Three proposed lower bounds for three attracting masses, 3, 7 and 7

In the 3D continuum (ħ = 1), three particles with masses 3, 7 and 7 have
H = p₁²/6 + p₂²/14 + p₃²/14 − 1/r₁₂ − 1/r₁₃ − 5/r₂₃.
E is the bottom of the spectrum at zero total momentum, with no exchange symmetry imposed.
Test these claims.
(a) With reduced masses 2.1, 2.1 and 7/2, no pair can lie below its own ground state, so E ≥ −1.05 − 1.05 − 175/4.
(b) Give the pairs 10/17, 10/17 and 14/17 of their own relative kinetic energy, which divides their ground states by those numbers: E ≥ −1.05/(10/17) − 1.05/(10/17) − (175/4)/(14/17).
(c) Replace each −g/r by its tangent in r², −3g/(2d) + gr²/(2d³), with g/d³ = 5mᵢmⱼ. All six modes then have frequency √85, so E ≥ 3√85 − 1.5·(105^(1/3) + 105^(1/3) + 6125^(1/3)).

Final and intermediate bounds are rounded outwards (lower ones down, upper ones up) unless marked otherwise, with their coefficients rounded in the safe direction. Gaps come from the printed bounds.

1. A trial state. Any state's mean energy bounds E from above. Put r₁₂ = x + y, r₁₃ = x + z, r₂₃ = y + z, with volume r₁₂r₁₃r₂₃ dx dy dz. For the weight exp(−αx − βy − γz), let Π = αβγ. In units of 1/Π³, the overlap (the integral of 1) is 2(α + β + γ)(αβ + αγ + βγ) − 4Π, and the integral of 1/r₁₂ is 2α²β² + (α + β + γ)Π. By parts, ψ = e^(−F) has ⟨p²⟩ = ⟨∇²F⟩/2. Take ψ = exp(−r₁₂/2 − r₁₃/2 − 7r₂₃/2).
ψ² has (α, β, γ) = (2, 8, 8), Π = 128 and overlap 2·18·96 − 4·128 = 2944. 1/r₁₂ gives 2·16² + 2304 = 2816, 1/r₁₃ gives 2·16² + 2304 = 2816 and 1/r₂₃ gives 2·64² + 2304 = 10496.
Then p₁² gives (1/2)·2816 + (1/2)·2816 = 2816, p₂² gives (1/2)·2816 + (7/2)·10496 = 38144 and p₃² gives (1/2)·2816 + (7/2)·10496 = 38144. The kinetic energy is (1/6)·2816 + (1/14)·38144 + (1/14)·38144 = 124288/21 and the net attraction is 2816 + 2816 + 5·10496 = 58112.
Multiplying the exponents by λ gives ⟨H⟩ ≤ 2.0104λ² − 19.739λ. At λ ≈ 4.909, E ≤ −19.739²/(4·2.0104) ≤ −48.45.

2. A bound that holds. Each of these momenta is conjugate to its pair's separation, and is squared using p₁ + p₂ + p₃ = 0:
k₁₂ = 0.96p₁ − p₂/25, k₁₂² = 0.96p₁² + p₂²/25 − 0.0384p₃²
k₁₃ = 0.96p₁ − p₃/25, k₁₃² = 0.96p₁² − 0.0384p₂² + p₃²/25
k₂₃ = p₂/2 − p₃/2, k₂₃² = −p₁²/4 + p₂²/2 + p₃²/2
The kinetic energy is at least 0.105k₁₂² + 0.105k₁₃² + 0.142k₂₃², term by term:
p₁²: 0.96·0.105 + 0.96·0.105 − (1/4)·0.142 ≤ 1/6
p₂²: 0.04·0.105 − 0.0384·0.105 + (1/2)·0.142 ≤ 1/14
p₃²: −0.0384·0.105 + 0.04·0.105 + (1/2)·0.142 ≤ 1/14
As ak² − g/r ≥ −g²/(4a), E ≥ −(2/0.105 + 25/0.142)/4 ≥ −48.78.

3. The claims.
(a) comes to −45.85, and is false: the trial state lies at least 2.6 below it. At zero total momentum the pairs' kinetic energies add up to the total only with the weights (mᵢ + mⱼ)/17, which are 10/17, 10/17 and 14/17.
(b) comes to −56.70 (rounded down), and is sound. At zero total momentum the pairs' kinetic energies add up to the total with the weights (mᵢ + mⱼ)/17, which are 10/17, 10/17 and 14/17.
(c) comes to −13.94 (rounded down), and is false: the trial state lies at least 34.51 below it. −1/r is concave in r², so its tangents lie above it, and the number is an upper bound.

Result: −48.78 ≤ E ≤ −48.45. Relative to the trial state's total binding, 48.45, the gaps are 0.68% (shared kinetic energy) and 17.0% (claim (b)).